Moment hierarchy for the spin-1/2 XY model on the pendant-spin honeycomb lattice, J = (1, 1)

Spins 1/2 with Pauli matrices X, Y, Z sit on the infinite honeycomb lattice with one extra site hanging from every site. Its 2D cell has four sites (A1, A2, B1, B2), and A2(−1,0) is A2 shifted by (−1,0) cells. Each cell's five bonds form two symmetry classes:
class 1, J₁ = 1: A1–A2, A1–A2(−1,0), A1–A2(0,−1) (making a connected net)
class 2, J₂ = 1: A1–B2, A2–B1 (to the pendant sites, making dimers)
H = Σ J (XᵢXⱼ + YᵢYⱼ) counts each bond once. Bound the ground-state energy per site, e.

Bounds and proved ranges are rounded outwards (lower ends down, upper ends up). Gaps and percentages come from the printed numbers.

Let t₁, t₂ be the means of ⟨XX + YY⟩ over each class. Then e = 0.75 t₁ + 0.5 t₂. Averaged over spin rotations about z, a bond has ⟨XX⟩ = ⟨YY⟩ = t/2. Squares give a first bound. Products are symmetrized, so that anticommuting strings cancel, and a string outside H is bounded by ±1.
Call A1 site 0 and A2, A2(−1,0), A2(0,−1), B2 sites 1 to 4, with T₁ = X₀X₁+X₀X₂+X₀X₃+Y₀Y₁+Y₀Y₂+Y₀Y₃ and T₂ = X₀X₄+Y₀Y₄. For V = 4 + 0.5 T₁ + T₂,
  0 ≤ V² = 16 + 4T₁ + 8T₂ + 0.25 T₁² + T₁T₂ + T₂².
On average T₁ = 3t₁, T₂ = t₂, T₁² ≤ 24, T₁T₂ ≤ 6 and T₂² ≤ 4, so 12t₁ + 8t₂ ≥ −32.
Multiplying by 0.0625 gives e ≥ −2.0000.

Any state bounds e from above. These repeat a unit along the given cell vectors, perhaps with commuting or disjoint gates on top, so that interval arithmetic can evaluate them on the infinite lattice.
optimized unit | repeated by | e ≤
four unentangled spins | (1,0) (0,1) | −1.25 + 10⁻⁶
four spins with 5 commuting gates exp(−iθSᶻSᶻ), one a bond, in local axes | (1,0) (0,1) | −1.3885
one 16-site cluster | (2,0) (0,2) | −1.3827
one 16-site cluster joined by three 4-site gates | (2,−2) (1,1) | −1.4059

The matrix ⟨P†Q⟩ over any list of operators is positive semidefinite in every state. A ground state averaged over symmetries keeps its energy, so entries can be equated under translations and 12 point operations, and many vanish or coincide by spin symmetries and time reversal. Optimizing over the remaining entries, or moments, is a semidefinite program, whose dual certificate is verified in interval arithmetic. Lists are centred on A1 and B1, with 1 included, and reach is the sum of an operator's sites' distances from the centre, in bonds. For example, with A1, A2, B2, A2(−1,0) as sites 0 to 3, the matrix's real part includes
P \ Q | X₀ | X₁ | X₂ | iZ₀Y₂ | iZ₀Y₃
X₀ | 1 | (1/2)t₁ | (1/2)t₂ | (1/2)t₂ | (1/2)t₁
X₁ | (1/2)t₁ | 1 | ⟨X₁X₂⟩ | 0 | 0
X₂ | (1/2)t₂ | ⟨X₁X₂⟩ | 1 | −⟨Z₀Z₂⟩ | 0
iZ₀Y₂ | (1/2)t₂ | 0 | −⟨Z₀Z₂⟩ | 1 | ⟨X₁X₂⟩
iZ₀Y₃ | (1/2)t₁ | 0 | 0 | ⟨X₁X₂⟩ | 1

rung | operators added (how many at each centre) | moments | e ≥ | relative gap to −1.4059 | uncertified t₁, t₂ | seconds
1 | X, Y, Z to reach 1 (15+6); H's own bond strings to reach 1 (8+2) | 8 | −1.7678 | 26% | −1.41, −1.41 | <0.1
2 | X, Y, Z to reach 5 (231+150); H's own bond strings to reach 7 (110+62) | 252 | −1.7678 | 26% | −1.41, −1.41 | 0.4
3 | other Pauli strings on bonds to reach 3 (91+28) | 359 | −1.4582 | 3.7% | −1.04, −1.35 | 0.8
4 | products of spins two steps apart to reach 2 (135+27) | 745 | −1.4424 | 2.6% | −1.02, −1.36 | 2
5 | three-spin products to reach 2 (162+0) | 1398 | −1.4373 | 2.2% | −1.01, −1.36 | 4
6 | X, Y, Z to reach 6 (330+231); H's own bond strings to reach 9 (176+110); other Pauli strings on bonds to reach 7 (385+217); products of spins two steps apart to reach 4 (405+135); three-spin products to reach 3 (405+81) | 4210 | −1.4276 | 1.5% | −1.00, −1.35 | 43
Three-spin products live on connected triples.

Starting from rung 5's −1.4373, each group of operators is either dropped or extended by one shell, and the extensions' gains were used to choose rung 6:
operators | e ≥ if dropped | next reach (how many) | moments | e ≥ if extended
X, Y, Z | −1.4597 | 6 (330+231) | 1827 | −1.4356
H's own bond strings | −1.4375 | 9 (176+110) | 1601 | −1.4372
other Pauli strings on bonds | −1.4491 | 5 (217+91) | 1726 | −1.4342
products of spins two steps apart | −1.4493 | 4 (405+135) | 2378 | −1.4332
three-spin products | −1.4424 | 3 (405+81) | 1629 | −1.4346
Dropping X, Y, Z costs most, 0.0224 or 71% of that rung's gap. Of the extensions that were run, that of products of spins two steps apart gains most, 0.0041 or 13% of that rung's gap.

Rung 6 raises the −2.0000 worked out above to −1.4276, with a separate certificate that isn't printed. So −1.4276 ≤ e ≤ −1.4059, which is 0.1559 to 0.1776 below the unentangled state's −1.25. Quantum Monte Carlo on 896 sites at temperature 1/10 gives an uncertified −1.4120 ± 0.0003, 72% of the way from the lower bound to the upper. Minimizing and maximizing a mean under rung 5 and e ≤ −1.4059 bounds it too.
symmetry-averaged mean | rung 6, uncertified | best trial state | proved range
t₁ | −1.000 | −0.989 | −1.120 to −0.821
t₂ | −1.354 | −1.329 | −1.580 to −1.132
XX on A1–B1 (2 steps) | 0.462 | not run | 0.378 to 0.522
XX on A1–A1(1,0) (2 steps) | 0.402 | not run | 0.279 to 0.489
XX on A1–A2(1,−1) (3 steps) | −0.390 | not run | −0.516 to −0.200
XX on A1–B2(1,0) (3 steps) | −0.421 | not run | −0.511 to −0.287
XX on A1–B1(1,−1) (4 steps) | 0.410 | not run | not run

At other values of J₂, rung 5 and a state with commuting gates, its repeating unit and angles chosen afresh for each row, give these bounds, beside the rung's uncertified means:
J₂ | e ≥ | e ≤ | relative gap | t₁ | t₂ | XX on A1–B1
0.25 | −0.9875 | −0.9576 | 3.1% | −1.15 | −1.01 | 0.47
0.5 | −1.1229 | −1.0904 | 3.0% | −1.11 | −1.15 | 0.48
0.75 | −1.2736 | −1.2340 | 3.2% | −1.07 | −1.26 | 0.48
1.25 | −1.6133 | −1.5536 | 3.8% | −0.94 | −1.46 | 0.44
1.5 | −1.8013 | −1.7292 | 4.2% | −0.85 | −1.55 | 0.40
2 | −2.2113 | −2.1119 | 4.7% | −0.65 | −1.72 | 0.31